A correlation in the three-state Potts antiferromagnet on the dual bow-tie lattice with two types of bond

The infinite dual bow-tie lattice has sites A, B and C in each cell (x,y). With a bare letter meaning cell 0, the bonds of type 1 are the translates of A–B, A–C(0,−1) and B–C; those of type 2 are the translates of A–B(1,0) and B–C(−1,0). Each site has one of the colours a, b, c, and δᵢⱼ is 1 for equal colours and 0 otherwise. The Boltzmann weight has a factor (1/4)^δᵢⱼ for each bond of type 1 and (1/2)^δᵢⱼ for each bond of type 2. Bound ⟨δᵢⱼ⟩ on sites A and B, averaged over the lattice's symmetries, in any periodic Gibbs state.

Bounds are rounded outwards (lower ones down, upper ones up), and the gaps between them come from the printed numbers.

Averaging over lattice symmetries and permuting the colours keeps a state Gibbs. In a Gibbs state any finite set of free sites has Boltzmann probabilities given its boundary (the Dobrushin–Lanford–Ruelle equations), but the boundary's distribution is unknown. So any quantity's average lies between its least and greatest conditional mean, and terms that average to zero by symmetry may be added to it first. The tables give these conditional means, with one boundary state for each distinct row of means, and in each ⟨X⟩ is the wanted average.

Let site 0 = B be free, with the boundary 1 = A, 2 = C, 3 = A(−1,0), 4 = C(−1,0). Take X = (δ₀₁ + δ₀₂)/2, Y = δ₁₂ and V = δ₃₄. By symmetry ⟨Y⟩ = ⟨V⟩.
boundary | odds a:b:c | X | Y | V | X + (2/13)(Y − V)
aaaa | 1:64:64 | 1/129 | 1 | 1 | 0.008
aaab | 1:16:32 | 1/49 | 1 | 0 | 0.174
aabb | 1:4:16 | 1/21 | 1 | 1 | 0.048
aabc | 1:8:8 | 1/17 | 1 | 0 | 0.213
abaa | 1:4:16 | 5/42 | 0 | 1 | −0.035
abab | 1:1:8 | 1/10 | 0 | 0 | 0.100
abac | 1:2:4 | 3/14 | 0 | 0 | 3/14
abcc | 1:1:1 | 1/3 | 0 | 1 | 0.179
X is least at aaaa, so ⟨X⟩ ≥ 1/129. X + (2/13)(Y − V) is greatest at abac, so ⟨X⟩ ≤ 3/14.

Let sites 0 = A and 1 = B be free, with the boundary 2 = C(0,−1), 3 = B(1,0), 4 = C, 5 = A(−1,0), 6 = C(−1,0). Take X = δ₀₁, Y = δ₁₄, V = δ₀₄ and W = δ₅₆. By symmetry ⟨X⟩ = ⟨Y⟩ and ⟨V⟩ = ⟨W⟩.
boundary | X | Y | V | W | X − (1/10)(X − Y) | X − (2/11)(X − Y) + (1/38)(V − W)
aaaaa | 0.1745 | 65/1473 | 43/491 | 1 | 0.161 | 0.127
aaaab | 97/593 | 65/593 | 49/593 | 0 | 0.158 | 0.156
aaabb | 41/285 | 13/57 | 7/95 | 1 | 0.152 | 0.135
aaabc | 33/241 | 65/241 | 17/241 | 0 | 0.150 | 0.163
aabaa | 41/285 | 44/285 | 56/95 | 1 | 0.145 | 0.135
aabab | 19/164 | 11/164 | 49/82 | 0 | 0.111 | 0.123
aabac | 13/131 | 22/131 | 68/131 | 0 | 0.106 | 0.125
aabbb | 38/447 | 11/447 | 86/149 | 1 | 0.079 | 0.063
aabbc | 12/185 | 11/185 | 98/185 | 0 | 0.064 | 0.078
aabcc | 5/87 | 11/87 | 14/29 | 1 | 0.064 | 0.056
abaaa | 97/633 | 25/633 | 43/211 | 1 | 0.142 | 0.112
abaab | 41/241 | 25/241 | 49/241 | 0 | 0.163 | 0.163404
abaac | 33/265 | 5/53 | 49/265 | 0 | 0.122 | 0.124
ababb | 19/111 | 25/111 | 7/37 | 1 | 0.177 | 0.160
ababc | 13/101 | 25/101 | 17/101 | 0 | 0.141 | 0.155
abacc | 13/129 | 25/129 | 7/43 | 1 | 0.110 | 0.096
abbaa | 19/111 | 22/111 | 14/37 | 1 | 0.174 | 0.160
abbab | 19/125 | 11/125 | 49/125 | 0 | 0.146 | 0.151
abbac | 3/26 | 11/52 | 17/52 | 0 | 0.125 | 0.141
abbbb | 41/339 | 11/339 | 43/113 | 1 | 0.112 | 0.089
abbbc | 1/11 | 1/13 | 49/143 | 0 | 0.090 | 0.097
abbcc | 5/69 | 11/69 | 7/23 | 1 | 0.081 | 0.070
abcaa | 13/129 | 16/129 | 28/43 | 1 | 0.103 | 0.096
abcab | 1/11 | 8/55 | 34/55 | 0 | 0.096 | 0.117
abcac | 6/73 | 4/73 | 49/73 | 0 | 0.079 | 0.095
abcbb | 5/69 | 8/69 | 14/23 | 1 | 0.077 | 0.070
abcbc | 5/76 | 1/19 | 49/76 | 0 | 0.064 | 0.080
abccc | 13/192 | 1/48 | 43/64 | 1 | 121/1920 | 0.051
X − (1/10)(X − Y) is least at abccc, so ⟨X⟩ ≥ 121/1920. X − (2/11)(X − Y) + (1/38)(V − W) is greatest at abaab, so ⟨X⟩ ≤ 0.1635.

Let sites 0 = A, 1 = B and 2 = C be free, with the boundary 3 = C(0,−1), 4 = B(1,0), 5 = A(−1,0), 6 = C(−1,0), 7 = A(0,1). Take X = (δ₀₁ + δ₁₂)/2, Y = δ₀₂ and V = δ₅₆. By symmetry ⟨Y⟩ = ⟨V⟩.
boundary | X | Y | V | X + (1/183)(Y − V) | X + (1/45)(Y − V)
aaaaa | 0.146 | 0.552 | 1 | 0.144 | 0.136
aaaab | 0.1356 | 0.4185 | 1 | 0.132 | 0.123
aaaba | 0.112 | 0.534 | 0 | 0.115 | 0.124
aaabb | 0.1275 | 0.4007 | 0 | 0.130 | 0.136
aaabc | 0.109 | 0.447 | 0 | 0.111 | 0.119
aabba | 0.076 | 0.516 | 1 | 0.073 | 0.065
aabbb | 47/438 | 324/803 | 1 | 0.104 | 0.094
aabbc | 0.087 | 207/451 | 1 | 0.084 | 0.075
aabca | 0.0677 | 0.5118 | 0 | 0.070 | 0.079
aabcb | 0.0913 | 0.4348 | 0 | 0.094 | 0.101
abaaa | 0.1275 | 0.5046 | 1 | 0.125 | 0.116
abaac | 0.1184 | 99/328 | 1 | 0.115 | 0.103
ababa | 0.1215 | 0.4867 | 0 | 0.124 | 0.132
ababc | 109/842 | 132/421 | 0 | 0.131 | 0.13642
abaca | 0.0957 | 0.5241 | 0 | 0.099 | 0.107
abacc | 3/26 | 66/221 | 0 | 0.117 | 0.122
abbba | 50/501 | 81/167 | 1 | 0.097 | 0.088
abbbc | 127/921 | 99/307 | 1 | 0.134 | 0.123
abbca | 79/995 | 507/995 | 0 | 0.082 | 0.091
abcca | 5/69 | 9/17 | 1 | 0.06989 | 0.062
X + (1/183)(Y − V) is least at abcca, so ⟨X⟩ ≥ 0.0698. X + (1/45)(Y − V) is greatest at ababc, so ⟨X⟩ ≤ 0.1365.

Using every such identity gives a linear program for the boundary states' probabilities. Each row below adds one set of free sites, which replaces any that it contains. Gaps are relative to |⟨δᵢⱼ⟩ − 1/3|, the distance from random states, which is 0.228 at the last row's midpoint.
region added | unknowns | ⟨δᵢⱼ⟩ ≥ | ⟨δᵢⱼ⟩ ≤ | gap | time
each single site | 15 | 0.015 | 0.215 | 88% | 0.01 s
C(0,−1), A | 20 | 0.048 | 0.188 | 61% | <0.01 s
A, B | 51 | 0.074 | 0.155 | 36% | 0.02 s
A, B(1,0) | 92 | 0.075 | 0.155 | 35% | 0.04 s
A, B, C | 76 | 0.077 | 0.134 | 25% | 0.03 s
A, C, B(1,0) | 60 | 0.077 | 0.132 | 24% | 0.03 s
A, B, C, B(1,0) | 80 | 0.081 | 0.124 | 19% | 0.03 s
A, C, A(1,0), B(1,0), C(1,0) | 150 | 0.086 | 0.121 | 15% | 0.2 s
A, B, C, A(1,0), B(1,0), C(1,0) | 206 | 0.092 | 0.118 | 11% | 0.8 s

In row 7, the range is [0.070, 0.142] from one region and its own symmetries alone, the same with identities between single sites and [0.081, 0.124] with those between pairs. With the weight (1/4)^(δᵢⱼ) changed to w^(δᵢⱼ), row 7 gives [0.029, 0.058] at w = 1/10, [0.051, 0.090] at w = 1/6, [0.137, 0.179] at w = 2/5 and [0.210, 0.241] at w = 3/5.